The electron repulsion of HPP⁻ from energy bounds alone

HPP⁻ lies in the yz plane, with z pointing from P to P′ and H on the +y side. It has P–H = 1.50 Å, P–P′ = 2.02 Å and ∠HPP′ = 108°. Ĥ is the Coulomb Hamiltonian of 12 electrons (20 more are frozen) in 9 orbitals: 9a′² 10a′² 11a′² 12a′² 3a″² 13a′² of Hartree–Fock (RHF) in aug-cc-pVDZ, and the 3 virtual combinations closest to the STO-3G space. Its rounded integrals define a finite-basis problem, not the continuum one. Energies are in mEh, with totals counted from E(RHF) = −682.044 Eh. The Fock levels are 9a′ −664 (54% on P), 10a′ −448 (45% on P′), 11a′ −263 (44% on P), 12a′ −174 (54% on P), 3a″ −137 (62% on P), 13a′ −68 (82% on P′), 4a″ 335 (62% on P′), 14a′ 592 (53% on P) and 15a′ 622 (52% on P). Percentages are uncertified weights of orbitals on atoms and, below, of vectors in excitations i → a of the RHF determinant (only the largest are listed).

ψ is the lowest of 1316 ¹A′ states (in Cs), and A is the electron repulsion, Σ1/r_ij over pairs of the 12 active electrons (in Eh). Operators are projected on these states. Enclose ⟨A⟩ in ψ from the concavity of the lowest energy of Ĥ + λA, using a sharp floor under the second level and these trial states, found anew at each λ in fixed orbitals: Ritz vectors in the Hartree–Fock determinant's Krylov spaces. Bounds are rounded outwards. Widths are taken from the printed bounds; other table entries, intermediate steps and diagnostics use unrounded values.

As exceptions, the worked example's bounds on ⟨A⟩, its δ, each λ* and ratios quoted in the text come from the printed numbers. The Ritz bound U is rounded up, and Temple's L down.

The RHF value is 19.1. A's spectrum lies between A₋ = 17.92 and A₊ = 23.74. With ψ as a trial state, the lowest ¹A′ level of Ĥ + λ(A − 19.06) obeys E₀(λ) ≤ E₀(0) + λ(⟨A⟩ − 19.06). So ⟨A⟩ is enclosed by a Ritz bound U ≥ E₀(0) and Temple's L = E − σ²/(β − E) ≤ E₀(±λ), where E and σ are a trial state's mean energy and spread. β is the second level (at λ = 0, 79% 3a″ → 4a″) rounded down, and is proved by an untimed Cholesky factorization after lifting the lowest state. λ is in mEh per Eh.

Krylov 4 (4 functions) has U = −60.85. At λ = 100, L = −71.338 − 32.973²/(232 + 71.338) ≈ −74.93, so ⟨A⟩ ≥ 19.06 + (−74.93 + 60.85)/100 ≈ 18.91. At λ = −100, L = −58.672 − 30.747²/(164 + 58.672) ≈ −62.92, so ⟨A⟩ ≤ 19.06 + (−60.85 + 62.92)/100 ≈ 19.09.
λ | E | σ | β | L | ⟨A⟩
−500 | −175.77 | 65.3 | −181 | none | –
−200 | −66.58 | 32.5 | 75 | −74.04 | ≤ 19.13
−100 | −58.67 | 30.7 | 164 | −62.92 | ≤ 19.09
−50 | −58.62 | 30.6 | 196 | −62.31 | ≤ 19.09
−20 | −59.70 | 30.7 | 206 | −63.26 | ≤ 19.19
0 | −60.86 | 30.8 | 211 | −64.36 | –
20 | −62.34 | 31.1 | 216 | −65.82 | ≥ 18.81
50 | −65.16 | 31.6 | 223 | −68.63 | ≥ 18.90
100 | −71.34 | 33.0 | 232 | −74.93 | ≥ 18.91
200 | −88.68 | 37.9 | 244 | −93.00 | ≥ 18.89
500 | −171.65 | 67.4 | 245 | −182.55 | ≥ 18.81

Summed over excited states, the uncertified curvature −E₀″(0) is χ = 2×0.142²/623 (42% 11a′ → 15a′) + 2×0.170²/704 (32% 3a″ 13a′ → 4a″ 15a′) + 2×0.333²/714 (49% 10a′ → 14a′) + 2×0.178²/743 (49% 10a′ → 15a′) + … ≈ 0.000835. If the uncertainty δ = U − L(0) = 3.51 and χ stayed constant, ±λ would give a width of 2δ/λ + χλ, which is least, 0.15, at λ* = √(7.02/0.000835) ≈ 92. Of the actual 0.18, rounding aside, about 52% comes from curvature, 36% from the errors of L and the rest from the error of U.

For each trial space, trying round λ in a range set by λ*, the excitation gap and A's spread, and with the width in units of 0.0677, the distance from RHF's 19.0618 to the uncertified true 18.9941:
trial | dimension | ms each | δ | λ* | best λ tried | lower | upper | width
RHF | 1 | <0.1 | 330 | 890 | 500, −100 | A₋ | 22.8 | 72
Krylov 2 | 2 | 5 | 38 | 300 | 200, −100 | 18.66 | 19.51 | 13
Krylov 4 | 4 | 11 | 3.5 | 92 | ±100 | 18.91 | 19.09 | 2.7
Krylov 6 | 6 | 16 | 0.69 | 41 | ±50 | 18.960 | 19.030 | 1.0
Krylov 8 | 8 | 23 | 0.11 | 16 | ±20 | 18.980 | 19.009 | 0.43
Krylov 12 | 12 | 34 | 0.0021 | 2.2 | ±2 | 18.9922 | 18.9960 | 0.056

From Krylov 4 to Krylov 12, δ shrinks 1700-fold and the width 47-fold. The RHF value, 19.061803, is first excluded by Krylov 6, and Krylov 12 proves that correlation in this space lowers ⟨A⟩ by 0.0658 to 0.0697 Eh.

Varying ∠HPP′, with new orbitals, Krylov 12 gives:
∠HPP′ | RHF value | β − U | δ | λ | lower | upper
90° | 19.202 | 271 | 0.0014 | ±2 | 19.1329 | 19.1358
108° | 19.062 | 273 | 0.0021 | ±2 | 18.9922 | 18.9960
120° | 18.986 | 272 | 0.0024 | ±2 | 18.9145 | 18.9188
140° | 18.886 | 258 | 0.0037 | ±2 | 18.8100 | 18.8156
160° | 18.811 | 179 | 0.019 | ±5 | 18.724 | 18.737

So ⟨A⟩ falls at each step from 90° to 160°.